Dicke model of 4 + 50 qubits with a diamagnetic term and a direct dipole coupling

Qubits with Pauli matrices X, Y, Z form groups of N = 4 and 50, and Σₛ sums over group s. They couple to an untruncated mode through q = a + a† and yₛ = ΣₛXᵢ/√Nₛ. In units of a's quantum,
H = a†a + 0.25Σ₁Zᵢ + 0.75Σ₂Zᵢ + 0.1q² + 0.5qy₁ + 0.5qy₂ − 0.1y₁y₂.
Enclose the ground energy E over all spin sectors, and ⟨q²⟩.

Bounds are rounded outwards (lower ones down, upper ones up), and product states' energies are rounded up. Gaps come from the printed numbers.

With |A|² = A†A, a†a = |a − a†|²/4 + q²/4 − 1/2, so the commuting coordinates x = (q, y₁, y₂) have the potential xᵀKx/4, with K = [1.4, 1, 1; 1, 0, −0.2; 1, −0.2, 0]. The qubits' splittings are Δ = 0.5, 1.5. If each group were an oscillator (Holstein–Primakoff), the squared frequencies would be the eigenvalues of diag(1, 0.5, 1.5)(K + diag(0, 0.5, 1.5)), so z³ − 3.9z² + 2.0325z + 1.0545 = 0 and z ≈ −0.314, 1.07, 3.15. A negative root means that ⟨X⟩ = 0 is unstable at large N, so there is no estimate. A product state with ⟨X⟩ = 0.955, 0.29, and each mode in its best Gaussian state, gives E ≤ −39.2863. Ritz's method on 2480 permutation-symmetric states about ⟨X⟩ = 0 gives E ≤ −39.3848, a gain of C ≈ 0.0985.

From below, subtract |A|²/4 for one operator A on each mode and each qubit, as if the ground state were a Gaussian in x.
For a: A = (a − a†) + 1.057q + 1.097y₁ + 0.423y₂. Its commutator leaves (1.057 − 1)/2 = 0.0285.
For a qubit of group 1: A = −icY + 1.302(X − y₁/√4) + (0.211q + 0.456y₁ − 0.089y₂)/√4. Its own X has the weight 1.302 + (0.456 − 1.302)/4 = 1.0905, so c = 0.5/1.0905 ≈ 0.45851 makes the commutator supply 0.25Z. In the sum over the group, Σ(X − y/√N)² = N − y² and its cross terms cancel, so the group costs 4(c² + 1.302²)/4 ≤ 1.9055.
For a qubit of group 2: A = −icY + 1.254(X − y₂/√50) + (0.485q − 0.53y₁ + 1.176y₂)/√50. Its own X has the weight 1.254 + (1.176 − 1.254)/50 = 1.25244, so c = 1.5/1.25244 ≈ 1.19766, and the cost is 50(c² + 1.254²)/4 ≤ 37.5864.
Let W's rows be the linear forms in x that end each A. What is left of K is
K + diag(0, 1.302², 1.254²) − WᵀW = [0.003005, 0.001305, 0.001308; 0.001305, 0.002959, −0.000167; 0.001308, −0.000167, 0.00269].
That is positive semidefinite, with the nonzero pivots 0.0030, 0.0024, 0.0019, so E ≥ 0.0285 − 1.9055 − 37.5864 = −39.4634.

With more digits, and with parts of W left out:
restriction | lower bound | gap/C | time
no x in the mode's A (adiabatic) | −39.879 | 5.0 | 20 ms
W diagonal | −40.607 | 12 | 20 ms
no q in the qubits' A | −39.573 | 1.9 | 20 ms
no y in the mode's A | −39.848 | 4.7 | 20 ms
no restriction | −39.4583 | 0.75 | 20 ms

Re-optimized squares give H + 0.05q² ≥ −39.1115 and H − 0.05q² ≥ −40.0322. Subtracting E ≤ −39.3848 and dividing shows 5.466 ≤ ⟨q²⟩ ≤ 12.948 in the ground state, where a's vacuum has 1.

With one thing changed, and C taken afresh in each row:
change | product state's ⟨X⟩ | its energy | oscillator estimate | E | gap/C
mode–qubit couplings × 0.25 | 0, 0 | −38.408392 | −38.429278 | [−38.429078, −38.429047] | 0.0015
× 0.5 | 0, 0 | −38.40839 | −38.48991 | [−38.48590, −38.48516] | 0.0096
× 0.75 | 0.727, 0.112 | −38.480 | unstable | [−38.666, −38.645] | 0.13
× 1.5 | 0.997, 0.754 | −47.243 | unstable | [−47.401, −47.310] | 1.4
× 2 | 0.999, 0.919 | −67.598 | unstable | [−67.719, −67.626] | 3.3
each N × 4 | 0.955, 0.29 | −157.420 | unstable | [−157.580, −157.514] | 0.70
each N × 20 | 0.955, 0.29 | −787.466 | unstable | [−787.623, −787.560] | 0.67